Which orbitals give the best lower bound from a few operators: 6 electrons in 5 orbitals of dioxirane

Dioxirane (CH₂O₂, SMILES C1OO1, with its heavy atoms numbered from the left). Bond lengths in Å: C–O3 1.36; C–H5 1.09. We keep 6 electrons in 5 atom-centred combinations of RHF/cc-pVDZ orbitals, and freeze the other 18. They are 1 = sp(C→O3), 2 = sp(O3→C), 3 = sp(C→H5), 4 = s(H5), 5 = p(O3).

Let a_p and b_p remove an up and a down electron from orbital p, and E_pq = a_p†a_q + b_p†b_q. Then H = Σ h_pq E_pq + ½ Σ (pq|rs) (E_pq E_rs − δ_qr E_ps) is defined by these rounded integrals, with h_pq = h_qp and (pq|rs) = (qp|rs) = (rs|pq). Any others are set to zero. That can drop small repulsion integrals, apart from their mean field, which we add to h. With that and the rounding, this H is only a model of the active space. Energies are in millihartree.
h11 = −2763, h22 = −3586, h33 = −2675, h44 = −2022, h55 = −3182, h12 = −456, h13 = −179, h14 = −51, h15 = −20, h23 = 7, h24 = −12, h25 = −22, h34 = −412, h35 = −86, h45 = 7
(11|11) = 747, (11|22) = 518, (11|33) = 643, (11|44) = 376, (11|55) = 421, (22|22) = 1018, (22|33) = 382, (22|44) = 262, (22|55) = 785, (33|33) = 833, (33|44) = 507, (33|55) = 332, (44|44) = 796, (44|55) = 242, (55|55) = 804
(12|12) = 16, (13|13) = 66, (14|14) = 6, (15|15) = 6, (23|23) = 3, (25|25) = 68, (34|34) = 17, (35|35) = 3
(11|12) = 29, (11|13) = 32, (11|14) = 15, (11|23) = 3, (11|24) = −3, (11|34) = −18, (11|35) = 3, (11|45) = −2, (22|12) = 9, (22|13) = 30, (22|14) = 15, (22|23) = −24, (22|24) = −7, (22|25) = 2, (22|34) = −9, (22|35) = 7, (22|45) = 3, (33|13) = 17, (33|15) = 10, (33|23) = 11, (33|24) = −2, (33|25) = 6, (33|34) = 9, (33|35) = −15, (44|13) = 12, (44|14) = −23, (44|15) = 10, (44|23) = 7, (44|25) = 8, (44|34) = 32, (44|35) = −8, (44|45) = 2, (55|12) = −6, (55|13) = 21, (55|14) = 14, (55|23) = −20, (55|24) = −4, (55|25) = 2, (55|34) = −6, (55|35) = 2, (55|45) = 4
(12|13) = 9, (12|35) = 4, (13|14) = −3, (13|15) = 6, (13|23) = −5, (13|25) = 11, (13|34) = 4, (13|35) = 4, (14|15) = −2, (14|25) = −2, (14|34) = −3, (15|23) = 2, (15|25) = 3, (15|34) = 2, (23|25) = 3, (25|34) = 2, (25|35) = −2

E₀ is the lowest energy of this finite-basis H for 6 electrons with total spin 0. ⟨H⟩ is linear in the moments γ_pq = ⟨E_pq⟩ and Γ(pq|rs) = ⟨E_pq E_rs⟩ − δ_qr γ_ps, the spin-free one- and two-electron reduced density matrices (RDMs). As H is real, we can take the state to be real, with γ_pq = γ_qp and Γ(pq|rs) = Γ(rs|pq) = Γ(qp|sr). Minimizing ⟨H⟩ over all values of the moments that meet a chosen set of necessary conditions is a semidefinite program, and gives a lower bound (the variational 2-RDM method, or bootstrap).

Our operators are the excitations E_pq, the triplet excitations M_pq = √6 b_p†a_q, the singlet pairs S_pq = b_q a_p + b_p a_q, the triplet pairs T_pq = √6 a_q a_p, the hole pairs S† and T†, and c_p = √2 a_p and c†. The square roots only clear fractions. Averaging a state over all directions of its spin leaves γ and Γ unchanged, so we always do so, for trial states too. Then γ and Γ determine the averages of our operators' products. Normal ordering gives
⟨S_pq†S_rs⟩ = Γ(pr|qs) + Γ(ps|qr)
⟨T_pq†T_rs⟩ = Γ(pr|qs) − Γ(ps|qr)
For holes, add 2δ_pq w_rs + 2δ_rs w_pq − δ_ps w_rq − δ_rq w_ps to each Γ(pq|rs), where w = δ − γ.

The N-representability conditions that we impose are:
- Sum rules, two for the number of electrons and one for the total spin: Σ γ_pp = 6, Σ_r Γ(pq|rr) = 5γ_pq and Σ_r Γ(pr|rq) = −γ_pq.
- Box bounds: 0 ≤ γ_pp ≤ 2, 0 ≤ Γ(pp|qq) ≤ 4, and any other γ is within ±1 and Γ within ±2.
- ⟨A†A⟩ ≥ 0 for each single operator A above.
- The square O†O has ⟨O†O⟩ ≥ 0 for every real combination O of the operators in a chosen basis, so that their moment matrix ⟨A†B⟩ is positive semidefinite. It has a block for each type of operator, and the constant 1 counts as type E. Complete blocks give the P (S, T), Q (S†, T†) and G (E, M) conditions.

This H is small enough to diagonalize, so we do that first. To make a trial state, we take the main kets of the exact lowest state, and optimize and round their amplitudes. This trial state, which we don't normalize, gives an upper bound. In its kets, pq creates the singlet pair a_p†b_q† + a_q†b_p†, and pp creates a_p†b_p†.
ψ = 200|22 33 55⟩ + 199|22 34 55⟩ + 173|12 34 55⟩ + 162|12 33 55⟩ + 137|22 44 55⟩ + 124|12 44 55⟩ + 98|11 34 55⟩ + 88|11 33 55⟩ + 76|11 44 55⟩ − 33|22 33 45⟩ + 24|22 35 44⟩ − 21|12 33 45⟩ + 16|12 35 44⟩ − 9|11 33 45⟩ − 7|11 22 55⟩ + 7|11 35 44⟩ − 6|24 33 55⟩ − 5|11 22 34⟩ + 5|13 24 55⟩ − 4|11 22 33⟩ − 4|11 22 44⟩ − 3|11 24 55⟩ + 2|23 44 55⟩
Its energy is U ≈ −11970.196, and its correlation energy, counted from the determinant of its most occupied natural orbitals, is 32. The orbitals hold 0.71, 1.29, 1.13, 0.89 and 1.98 electrons. By the gap we mean U minus the lower bound, and by a gain or loss a rise or fall of the lower bound. We also solve with complete blocks beforehand, and use that bound and E₀ to judge our progress and decide when to stop.

We start with these operators in the basis:
Complete blocks: E, M, S, T
The bound is then −11973.74.

A complete block is the same condition in any orbitals, but a few operators are not, and nor are the box bounds. We add up to 14 operators in these orbitals, and then start again in delocalized orbitals that span the same space. To set that budget, we made a first run in each set of orbitals, not shown here. Each could go past 14 operators while its gap was still large, but had to stop once it had 26 or more. They added 13 and 14 respectively. We took the smallest number, but at least 14. At each step we look for single operators or small groups that would rule out the current minimizer, and shortlist them, mainly by cheap estimates that use ψ. We try each candidate by solving again, and keep the one that raises the bound most per operator. Those that we show or work through are picked afterwards: the winner, and a sample that favours large gains and violations. Choices are made before rounding, and ties or very near ties are broken arbitrarily. Gains, losses and computed bounds follow from the rounded gaps, so a very small gain or loss shows as zero. Moments, matrix entries, weights and other diagnostics are each rounded from unrounded values, so they can disagree in the last digits, or show as zero when small. Numbers are computed in floating point unless they are called proved. Proved bounds are rounded outwards, and the windows between them come from the printed numbers, as do percentages. By the minimizer we mean the optimal moments, taken near their analytic centre if they aren't unique.

The dual solution is a certificate: it writes ⟨H⟩ as the bound plus nonnegative terms, such as weighted squares. A term's slack is its value in ψ, so the slacks add up to the gap and show where the bound, or ψ, falls short. In a tight certificate, an operator's square can therefore have a large weight only if the operator nearly annihilates ψ. A certificate's split into squares isn't unique, so squares that we quote in different places can come from different splits.

Step 1. The gap is 3.54. We try 22 candidates, and show 10.
Slack in each block or other part of the certificate, leaving out any that rounds to zero: single operators 0.10, E 1.82, M 0.91, S 0.56, T 0.15.
(a) The minimizer has Γ(22|55) = 2.539 (2.550 in ψ) and Γ(15|52) = −0.926 (−0.932 in ψ; coefficient 6 in ⟨H⟩, counting every term with this moment). For A = T25† and B = T15†,
⟨A†A⟩ = 6 − 3γ22 − 3γ55 + Γ(22|55) − Γ(25|52) = 0.0150
⟨A†B⟩ = −3γ12 + Γ(12|55) − Γ(15|52) = −0.0264, ⟨B†B⟩ = 6 − 3γ11 − 3γ55 + Γ(11|55) − Γ(15|51) = 0.0435
So O = A + 0.6B has ⟨O†O⟩ = −0.0010, against 0.00038 in ψ.
Adding T15† and T25† gains 0.00.
(b) The minimizer has Γ(25|25) = −0.023 (−0.009 in ψ; coefficient 68 in ⟨H⟩) and Γ(55|55) = 1.956 (1.966 in ψ). For A = S55†, B = S22† and C = S12†,
⟨A†A⟩ = 4 − 4γ55 + 2Γ(55|55) = 0
⟨A†B⟩ = 2Γ(25|25) = −0.047, ⟨B†B⟩ = 4 − 4γ22 + 2Γ(22|22) = 0.346
⟨A†C⟩ = 2Γ(15|25) = 0.049, ⟨B†C⟩ = −2γ12 + 2Γ(12|22) = −0.612, ⟨C†C⟩ = 2 − γ11 − γ22 + Γ(11|22) + Γ(12|21) = 1.08
So O = A + 0.9B + 0.4C has ⟨O†O⟩ = −0.033, against 0.0083 in ψ.
Adding S12†, S22† and S55† gains 0.59.
Gains from other candidates: S11† and S55† → 0.13; S12† and S22† → 0.05; S12† and S55† → 0.07; S22† and S55† → 0.28; T12† and T23† → 0.08; T12†, T23† and T34† → 0.23; T12† and T34† → 0.12; T12†, T34† and T35† → 0.16.
We keep S12†, S22† and S55†. The operator S12† + 1.4 S22† puts an electron into the bonding combination of sp(C→O3) and sp(O3→C), φ1 + 1.4φ2 (where φ_p is orbital p), which already holds 1.98 electrons. So its square averages to only 0.045 in ψ, against 1.1 for S12† alone. The new certificate has S12† in the square of S22† + 0.63 S55† + 0.55 S12†, with weight 28.

Step 2. The gap is 2.949. We try 22 candidates, and show 9.
(a) The minimizer has Γ(24|24) = −0.021 (−0.003 in ψ; coefficient 0 in ⟨H⟩) and Γ(23|24) = −0.010 (−0.004 in ψ; coefficient 0 in ⟨H⟩). For A = S22†, B = S44†, C = S34† and D = S12†,
⟨A†A⟩ = 4 − 4γ22 + 2Γ(22|22) = 0.348
⟨A†B⟩ = 2Γ(24|24) = −0.042, ⟨B†B⟩ = 4 − 4γ44 + 2Γ(44|44) = 1.060
⟨A†C⟩ = 2Γ(23|24) = −0.020, ⟨B†C⟩ = −2γ34 + 2Γ(34|44) = −1.098, ⟨C†C⟩ = 2 − γ33 − γ44 + Γ(33|44) + Γ(34|43) = 1.138
⟨A†D⟩ = −2γ12 + 2Γ(12|22) = −0.612, ⟨B†D⟩ = 2Γ(14|24) = 0.014, ⟨C†D⟩ = Γ(13|24) + Γ(14|23) = 0.051, ⟨D†D⟩ = 2 − γ11 − γ22 + Γ(11|22) + Γ(12|21) = 1.07
So O = A + 0.9B + 0.8C + 0.5D has ⟨O†O⟩ = −0.045, against 0.010 in ψ.
Adding S34† and S44† gains 0.286, and separately they gain 0.003 and 0.026.
(b) The minimizer has Γ(14|23) = 0.027 (0.007 in ψ; coefficient 0 in ⟨H⟩). For A = T12†, B = T34† and C = T25†,
⟨A†A⟩ = 6 − 3γ11 − 3γ22 + Γ(11|22) − Γ(12|21) = 0
⟨A†B⟩ = Γ(13|24) − Γ(14|23) = −0.0028, ⟨B†B⟩ = 6 − 3γ33 − 3γ44 + Γ(33|44) − Γ(34|43) = 0.002
⟨A†C⟩ = 3γ15 + Γ(12|25) − Γ(15|22) = −0.0044, ⟨B†C⟩ = Γ(23|54) − Γ(24|53) = 0.000, ⟨C†C⟩ = 6 − 3γ22 − 3γ55 + Γ(22|55) − Γ(25|52) = 0.014
So O = A + 0.6B + 0.3C has ⟨O†O⟩ = −0.0040, against 0.00064 in ψ.
Adding T12†, T25† and T34† gains 0.210.
Gains from other candidates: S11† → 0.140; S11† and S33† → 0.202; S11†, S33† and S34† → 0.643; S33† → 0.029; S33† and S34† → 0.353; S33†, S34† and S44† → 0.587; T12† and T25† → 0.076.
We keep S11†, S33† and S34†. The operator S11† + 1.4 S12† puts an electron into the bonding combination of sp(C→O3) and sp(O3→C), φ1 + 1.4φ2, which already holds 1.98 electrons. So its square averages to only 0.057 in ψ, against 1.5 for S11† alone. The new certificate has S11† in the square of S12† + 0.95 S22† + 0.61 S33† + 0.43 S11† + …, with weight 43, and its cross terms with S11† supply 44 of the coefficient 66 of Γ(13|13) in ⟨H⟩.

Step 3. The gap is 2.306. We try 22 candidates, and show 7.
(a) The minimizer has Γ(23|24) = −0.011 (−0.004 in ψ; coefficient 0 in ⟨H⟩) and Γ(24|24) = −0.009 (−0.003 in ψ; coefficient 0 in ⟨H⟩). For A = S22†, B = S34†, C = S44† and D = S12†,
⟨A†A⟩ = 4 − 4γ22 + 2Γ(22|22) = 0.3500
⟨A†B⟩ = 2Γ(23|24) = −0.0222, ⟨B†B⟩ = 2 − γ33 − γ44 + Γ(33|44) + Γ(34|43) = 1.1389
⟨A†C⟩ = 2Γ(24|24) = −0.0189, ⟨B†C⟩ = −2γ34 + 2Γ(34|44) = −1.0975, ⟨C†C⟩ = 4 − 4γ44 + 2Γ(44|44) = 1.0594
⟨A†D⟩ = −2γ12 + 2Γ(12|22) = −0.6123, ⟨B†D⟩ = Γ(13|24) + Γ(14|23) = 0.0357, ⟨C†D⟩ = 2Γ(14|24) = 0.0249, ⟨D†D⟩ = 2 − γ11 − γ22 + Γ(11|22) + Γ(12|21) = 1.074
So O = A + B + C + 0.5D has ⟨O†O⟩ = −0.012, against 0.0056 in ψ.
Adding S44† gains 0.184.
(b) The minimizer has Γ(14|23) = 0.019 (0.007 in ψ; coefficient 0 in ⟨H⟩). For A = T12†, B = T34† and C = T23†,
⟨A†A⟩ = 6 − 3γ11 − 3γ22 + Γ(11|22) − Γ(12|21) = 0
⟨A†B⟩ = Γ(13|24) − Γ(14|23) = −0.0024, ⟨B†B⟩ = 6 − 3γ33 − 3γ44 + Γ(33|44) − Γ(34|43) = 0.0010
⟨A†C⟩ = 3γ13 + Γ(12|23) − Γ(13|22) = 0.029, ⟨B†C⟩ = 3γ24 + Γ(23|34) − Γ(24|33) = 0.00, ⟨C†C⟩ = 6 − 3γ22 − 3γ33 + Γ(22|33) − Γ(23|32) = 0.94
So O = A + 0.7B − 0.03C has ⟨O†O⟩ = −0.0038, against 0.00070 in ψ.
Adding T12†, T23† and T34† gains 0.192.
Gains from other candidates: S13† → 0.026; S35† → 0.111; T12† and T13† → 0.052; T12† and T15† → 0.069; T12† and T34† → 0.099.
We keep S44†, which puts a singlet pair into s(H5). The operator S44† + 1.1 S34† puts an electron into the bonding combination of s(H5) and sp(C→H5), φ4 + 1.1φ3, which already holds 1.98 electrons. So its square averages to only 0.023 in ψ, against 1.1 for S44† alone. The new certificate has S44† in the square of S34† + 0.65 S33† + 0.56 S44† + 0.07 S11† + …, with weight 107, and its cross terms with S44† supply −237 of the coefficient −824 of γ34 in ⟨H⟩.

In tables, O combines the new operators, and perhaps some already in the basis, so that its square has a negative average at the minimizer.

Steps 4 to 7, showing only what we keep:
step | gap | add | O | ⟨O†O⟩ | in ψ | gain
4 | 2.122 | S45† | S22† + S45† + 0.6 S12† − 0.2 S33† | −0.0045 | 0.0023 | 0.102
5 | 2.020 | T12†, T25†, T34† | T12† + 0.6 T34† + 0.3 T25† | −0.0033 | 0.00064 | 0.211
6 | 1.809 | S35† | S35† + 0.9 S12† + 0.7 S45† + 0.65 S22† + 0.45 S11† | −0.0027 | 0.00044 | 0.049
7 | 1.760 | T23† | T25† − 0.7 T34† + 0.1 T23† | −0.0023 | 0.0012 | 0.031

With 13 operators added, the bound is −11971.925 and the gap is 1.729. We stop here, because little is left to gain in this way.

The sum-of-squares certificate for the conditions that we chose, rounded to rational numbers and verified in exact arithmetic, proves E₀ ≥ −11971.925. These are some of its main squares:
weight | operator | slack
404 | E44 + 0.51 E33 + 0.24 E34 − 1.41 + … | 0.52
281 | E33 − 0.47 E34 + 0.34 E43 − 1.14 + … | 0.17
118 | S34† + 0.63 S33† + 0.59 S44† − 0.25 S45† + … | 0.09
The sum E33 + E44 counts the electrons in sp(C→H5) and s(H5) together, and that number fluctuates much less than its parts: its variance is 0.017 in ψ, against 0.41 for E44 alone.

With the trial state, we have proved −11971.925 ≤ E₀ ≤ −11970.195, a window of 1.730, or 5.4% of ψ's correlation energy. Our earlier diagonalization gave E₀ ≈ −11970.504, so the lower bound is off by 1.421 and the upper by 0.309.

Now take delocalized orbitals. In terms of the first set of orbitals χ, they are:
1 = σ(C–O3) + σ(C–H5) ≈ 0.54χ1 + 0.74χ2 + 0.30χ3 + 0.24χ4 + 0.06χ5
2 = σ(C–O3) − σ(C–H5) ≈ 0.22χ1 + 0.31χ2 − 0.67χ3 − 0.56χ4 − 0.30χ5
3 = p(O3) ≈ 0.05χ2 − 0.17χ3 − 0.26χ4 + 0.95χ5
4 = σ*(C–O3) ≈ 0.80χ1 − 0.58χ2 + 0.10χ3 − 0.12χ4
5 = σ*(C–H5) ≈ −0.13χ1 + 0.08χ2 + 0.65χ3 − 0.74χ4 − 0.09χ5
The integrals are rounded afresh, so E₀ may change a little:
h11 = −3676, h22 = −2936, h33 = −3104, h44 = −2619, h55 = −1892, h12 = −232, h13 = −105, h14 = 162, h15 = −136, h23 = 155, h24 = 246, h25 = 177, h34 = 69, h35 = 117, h45 = 40
(11|11) = 723, (11|22) = 492, (11|33) = 580, (11|44) = 650, (11|55) = 429, (22|22) = 573, (22|33) = 414, (22|44) = 489, (22|55) = 562, (33|33) = 704, (33|44) = 535, (33|55) = 332, (44|44) = 643, (44|55) = 453, (55|55) = 621
(12|12) = 94, (13|13) = 45, (14|14) = 153, (15|15) = 24, (23|23) = 84, (24|24) = 51, (25|25) = 121, (34|34) = 25, (35|35) = 23, (45|45) = 33
(11|12) = 87, (11|13) = 38, (11|14) = −34, (11|15) = 44, (11|23) = −46, (11|24) = −74, (11|25) = −53, (11|34) = −25, (11|35) = −31, (11|45) = −9, (22|12) = −47, (22|13) = −27, (22|14) = 31, (22|15) = 13, (22|23) = 62, (22|24) = 5, (22|25) = −25, (22|34) = 13, (22|45) = 14, (33|12) = 90, (33|13) = 49, (33|14) = −125, (33|15) = 24, (33|23) = −112, (33|24) = −81, (33|25) = −10, (33|34) = −28, (33|35) = −45, (33|45) = −21, (44|12) = 64, (44|13) = 22, (44|14) = 3, (44|15) = 42, (44|23) = −31, (44|24) = −48, (44|25) = −80, (44|34) = −17, (44|35) = −37, (44|45) = −18, (55|12) = −81, (55|13) = −31, (55|14) = 77, (55|23) = 98, (55|24) = 37, (55|25) = −15, (55|34) = 14, (55|35) = 17, (55|45) = 25
(12|13) = 12, (12|14) = −63, (12|15) = 3, (12|23) = −73, (12|24) = −32, (12|25) = −13, (12|34) = −3, (12|35) = −19, (12|45) = −34, (13|14) = −24, (13|15) = 5, (13|23) = −11, (13|24) = −10, (13|25) = −2, (13|34) = −28, (13|35) = −5, (14|15) = 8, (14|23) = 57, (14|24) = 45, (14|25) = −46, (14|34) = 11, (14|35) = 7, (14|45) = 18, (15|23) = −7, (15|24) = −18, (15|25) = −37, (15|34) = −4, (15|35) = −17, (15|45) = 3, (23|24) = 40, (23|25) = 5, (23|34) = 3, (23|35) = 22, (23|45) = 22, (24|25) = −2, (24|34) = 7, (24|35) = 13, (24|45) = −6, (25|34) = 5, (25|35) = 42, (25|45) = 28, (34|35) = 3, (34|45) = −2, (35|45) = 13

As before, we first diagonalize H, solve with complete blocks, and make a trial state:
ψ = 500|11 22 33⟩ − 37|22 33 44⟩ − 34|11 33 55⟩ + 14|11 23 55⟩ − 14|11 33 44⟩ + 13|12 33 44⟩ − 10|12 33 55⟩ − 7|11 22 44⟩ − 7|11 22 55⟩ − 6|12 33 45⟩ − 5|13 22 55⟩ + 5|14 25 33⟩ − 5|22 33 55⟩ − 4|11 24 35⟩ + 4|13 22 44⟩ + 4|33 44 55⟩ + 3|11 22 35⟩ + 3|14 22 33⟩ + 2|11 23 44⟩ − 2|11 25 34⟩ + 2|15 22 34⟩ − 2|22 33 45⟩ − |14 22 35⟩ − |23 44 55⟩
Its energy is U ≈ −11966.198, and its correlation energy, counted from its first ket, is 32. The orbitals hold 1.98, 1.98, 2.00, 0.02 and 0.02 electrons.

With the same starting basis, the bound is −11970.22.

Step 1. The gap is 4.02. We try 22 candidates, and show 10.
Slack by part: single operators 0.35, E 2.11, M 0.91, S 0.58, T 0.07.
The off-diagonal moments that lower the minimizer's energy most, relative to ψ, are Γ(14|14) = −0.166 (−0.147 in ψ; coefficient 153 in ⟨H⟩), Γ(24|24) = −0.10 (−0.06 in ψ; coefficient 51 in ⟨H⟩), γ25 = −0.006 (0.000 in ψ; coefficient 354 in ⟨H⟩) and Γ(24|33) = 0.008 (−0.001 in ψ; coefficient −162 in ⟨H⟩).
add | O | ⟨O†O⟩ | in ψ | gain
S11†, S22†, S44† | S11† + 0.5 S22† + 0.1 S44† | −0.024 | 0.0084 | 0.41
S11†, S33†, S44† | S11† + 0.8 S33† + 0.1 S44† | −0.041 | 0.0028 | 0.61
S11†, S44† | S11† + 0.1 S44† | −0.011 | 0.0032 | 0.31
S23†, S33† | S33† − 0.7 S23† | −0.0082 | 0.00076 | 0.20
S33†, S44† | S33† + 0.03 S44† | −0.0041 | 0.0018 | 0.09
S33†, S55† | S33† + 0.02 S55† | −0.0023 | 0.00092 | 0.04
T12†, T13† | T13† − 0.3 T12† | −0.0011 | 0.00048 | 0.02
T14†, T24† | T14† + 0.4 T24† | −0.0070 | 0.0014 | 0.46
T14†, T24†, T25† | T14† + 0.4 T24† − 0.4 T25† | −0.012 | 0.0007 | 0.81
T14†, T24†, T34† | T14† + 0.3 T24† + 0.2 T34† | −0.0077 | 0.0010 | 0.56
We keep T14†, T24† and T25†. Since T24† puts an electron into the nearly full σ(C–O3) − σ(C–H5), it nearly annihilates ψ, and its square averages to only 0.037 there. The new certificate has T24† in the square of T14† + 0.34 T24† − 0.31 T25†, with weight 117, and its cross terms with T24† supply −240 of the coefficient −464 of γ12 in ⟨H⟩.

Step 2. The gap is 3.21. We try 17 candidates, and show 6.
Terms with most slack, taking at most one from each block: the square of E55 + 0.75 E22 − 0.57 E12 − 1.63 + … with weight 271 has 0.8; the square of M44 + 0.46 M11 + 0.29 M33 + 0.26 M12 + … with weight 110 has 0.42.
(a) The minimizer has Γ(13|13) = −0.004 (0.002 in ψ; coefficient 45 in ⟨H⟩) and Γ(34|34) = −0.054 (−0.028 in ψ; coefficient 25 in ⟨H⟩). For A = S11†, B = S33† and C = S44†,
⟨A†A⟩ = 4 − 4γ11 + 2Γ(11|11) = 0.016
⟨A†B⟩ = 2Γ(13|13) = −0.008, ⟨B†B⟩ = 4 − 4γ33 + 2Γ(33|33) = 0.002
⟨A†C⟩ = 2Γ(14|14) = −0.33, ⟨B†C⟩ = 2Γ(34|34) = −0.11, ⟨C†C⟩ = 4 − 4γ44 + 2Γ(44|44) = 3.95
So O = A + 0.7B + 0.1C has ⟨O†O⟩ = −0.036, against 0.0028 in ψ.
Adding S11†, S33† and S44† gains 0.46.
(b) The minimizer has Γ(12|12) = −0.005 (0.005 in ψ; coefficient 94 in ⟨H⟩) and Γ(24|24) = −0.09 (−0.06 in ψ; coefficient 51 in ⟨H⟩). For A = S11†, B = S22†, C = S44† and D = S55†,
⟨A†A⟩ = 4 − 4γ11 + 2Γ(11|11) = 0.016
⟨A†B⟩ = 2Γ(12|12) = −0.010, ⟨B†B⟩ = 4 − 4γ22 + 2Γ(22|22) = 0.018
⟨A†C⟩ = 2Γ(14|14) = −0.33, ⟨B†C⟩ = 2Γ(24|24) = −0.19, ⟨C†C⟩ = 4 − 4γ44 + 2Γ(44|44) = 3.95
⟨A†D⟩ = 2Γ(15|15) = −0.05, ⟨B†D⟩ = 2Γ(25|25) = −0.29, ⟨C†D⟩ = 2Γ(45|45) = 0.02, ⟨D†D⟩ = 4 − 4γ55 + 2Γ(55|55) = 3.96
So O = A + B + 0.1C + 0.1D has ⟨O†O⟩ = −0.079, against 0.0021 in ψ.
Adding S11†, S22†, S44† and S55† gains 0.71.
Gains from other candidates: S11†, S22† and S44† → 0.46; S11† and S44† → 0.25; S33† and S44† → 0.00; T35† → 0.05.
We keep S11†, S22†, S44† and S55†. To see why S22† and S55† go together, note that S22†|11 33 55⟩ = S55†|11 22 33⟩. These kets have amplitudes −34 and 500 in ψ, so they cancel in S22† + 0.068 S55†. Its square averages to 0.0032 in ψ, against 0.022 for S22† alone. The new certificate has S55† in the square of S22† + 0.96 S11† + 0.12 S44† + 0.07 S55†, with weight 19, and its cross terms with S55† supply 5.3 of the coefficient 24 of Γ(15|15) in ⟨H⟩.

Step 3. The gap is 2.503. We try 21 candidates.
Slack by part: E 1.34, M 0.76, S 0.30, S† 0.04, T† 0.06.
As a check, we then solve for each operator not yet in block S†, with these gains: S12† → 0.121; S13† → 0.012; S14† → 0.029; S15† → 0.000; S23† → 0.078; S24† → 0.000; S25† → 0.022; S33† → 0.259; S34† → 0.000; S35† → 0.010; S45† → 0.002.
And for each not yet in block T†: T12† → 0.000; T13† → 0.007; T15† → 0.006; T23† → 0.003; T34† → 0.008; T35† → 0.011; T45† → 0.002.
The best of these is also the best of our candidates. We keep S33†, which puts a singlet pair into p(O3). Since S33† puts an electron into the nearly full p(O3), it nearly annihilates ψ, and its square averages to only 0.0015 there. The new certificate has S33† in the square of S11† + 0.97 S22† + 0.78 S33† + 0.14 S44† + …, with weight 18, and its cross terms with S33† supply 7.7 of the coefficient 25 of Γ(34|34) in ⟨H⟩.

Step 4. The gap is 2.244. We try 22 candidates, and show 7.
(a) The minimizer has Γ(12|13) = 0.0042 (0.0012 in ψ; coefficient 24 in ⟨H⟩) and Γ(14|14) = −0.164 (−0.147 in ψ; coefficient 153 in ⟨H⟩). For A = S11†, B = S23† and C = S44†,
⟨A†A⟩ = 4 − 4γ11 + 2Γ(11|11) = 0.0289
⟨A†B⟩ = 2Γ(12|13) = 0.0085, ⟨B†B⟩ = 2 − γ22 − γ33 + Γ(22|33) + Γ(23|32) = 0.0026
⟨A†C⟩ = 2Γ(14|14) = −0.327, ⟨B†C⟩ = 2Γ(24|34) = −0.029, ⟨C†C⟩ = 4 − 4γ44 + 2Γ(44|44) = 3.96
So O = A − B + 0.08C has ⟨O†O⟩ = −0.0078, against 0.0018 in ψ.
Adding S23† gains 0.176.
(b) The minimizer has γ44 = 0.0202 (0.0176 in ψ) and Γ(13|54) = −0.002 (0.002 in ψ; coefficient 0 in ⟨H⟩). For A = T34†, B = T24†, C = T15† and D = T35†,
⟨A†A⟩ = 6 − 3γ33 − 3γ44 + Γ(33|44) − Γ(34|43) = 0.0081
⟨A†B⟩ = −3γ23 + Γ(23|44) − Γ(24|43) = 0.0119, ⟨B†B⟩ = 6 − 3γ22 − 3γ44 + Γ(22|44) − Γ(24|42) = 0.0285
⟨A†C⟩ = Γ(13|54) − Γ(14|53) = −0.0050, ⟨B†C⟩ = Γ(12|54) − Γ(14|52) = 0.0189, ⟨C†C⟩ = 6 − 3γ11 − 3γ55 + Γ(11|55) − Γ(15|51) = 0.039
⟨A†D⟩ = −3γ45 + Γ(33|45) − Γ(34|53) = −0.0005, ⟨B†D⟩ = Γ(23|45) − Γ(25|43) = −0.0010, ⟨C†D⟩ = −3γ13 + Γ(13|55) − Γ(15|53) = 0.0030, ⟨D†D⟩ = 6 − 3γ33 − 3γ55 + Γ(33|55) − Γ(35|53) = 0.002
So O = A − 0.7B + 0.5C − 0.4D has ⟨O†O⟩ = −0.0041, against 0.0023 in ψ.
Adding T15†, T34† and T35† gains 0.077, and separately they gain 0.000, 0.023 and 0.005.
Gains from other candidates: S12†, S13† and S23† → 0.425; S12† and S23† → 0.269; S25† → 0.021; T15† and T34† → 0.066; T35† → 0.005.
We keep S23†, which puts a singlet pair into σ(C–O3) − σ(C–H5) and p(O3). Note that S23†|11 23 55⟩ = −S55†|11 22 33⟩. These kets have amplitudes 14 and 500 in ψ, so they cancel in S23† + 0.028 S55†. Its square averages to 0.00035 in ψ, against 0.0034 for S23† alone. The new certificate has S23† in the square of S23† − 0.21 S11† − 0.19 S33† + 0.03 S55† + …, with weight 84, and its cross terms with S23† supply −65 of the coefficient −224 of Γ(23|33) in ⟨H⟩.

Steps 5 and 6, showing only what we keep:
step | gap | add | O | ⟨O†O⟩ | in ψ | gain
5 | 2.068 | S12†, S13†, S14†, S45† | S23† − 0.8 S12† − 0.5 S13† + 0.5 S14† + 0.05 S55† + 0.04 S45† | −0.0093 | 0.0021 | 0.496
6 | 1.572 | T35† | T14† + 0.8 T35† − 0.5 T25† + 0.4 T24† | −0.0032 | 0.0011 | 0.064

With 14 operators added, the bound is −11967.706 and the gap is 1.508.

The sum-of-squares certificate for the conditions that we chose, rounded to rational numbers and verified in exact arithmetic, proves E₀ ≥ −11967.707. These are some of its main squares:
weight | operator | slack
439 | E14 + 0.34 E55 + 0.32 E24 − 0.64 + … | 0.18
207 | E55 + 0.82 E22 − 0.68 E12 − 1.78 + … | 0.43
97 | M14 + 0.29 M24 + 0.28 M34 − 0.26 M25 + … | 0.06

With the trial state, we have proved −11967.707 ≤ E₀ ≤ −11966.198, a window of 1.509, or 4.7% of ψ's correlation energy. Our earlier diagonalization gave E₀ ≈ −11966.356, so the lower bound is off by 1.351 and the upper by 0.158.

Each set of orbitals has its own trial state, and complete blocks would leave them gaps of 1.316 and 1.165. So to compare them, we give how far each gap is above that:
operators added, at most | atom-centred orbitals | delocalized orbitals
0 | 2.22 | 2.85
3 | 1.633 | 2.04
6 | 0.990 | 2.04
8 | 0.704 | 1.079
11 | 0.493 | 0.903
14 | 0.413 | 0.343
The search in atom-centred orbitals stopped at 13 operators, so its column can't improve beyond that.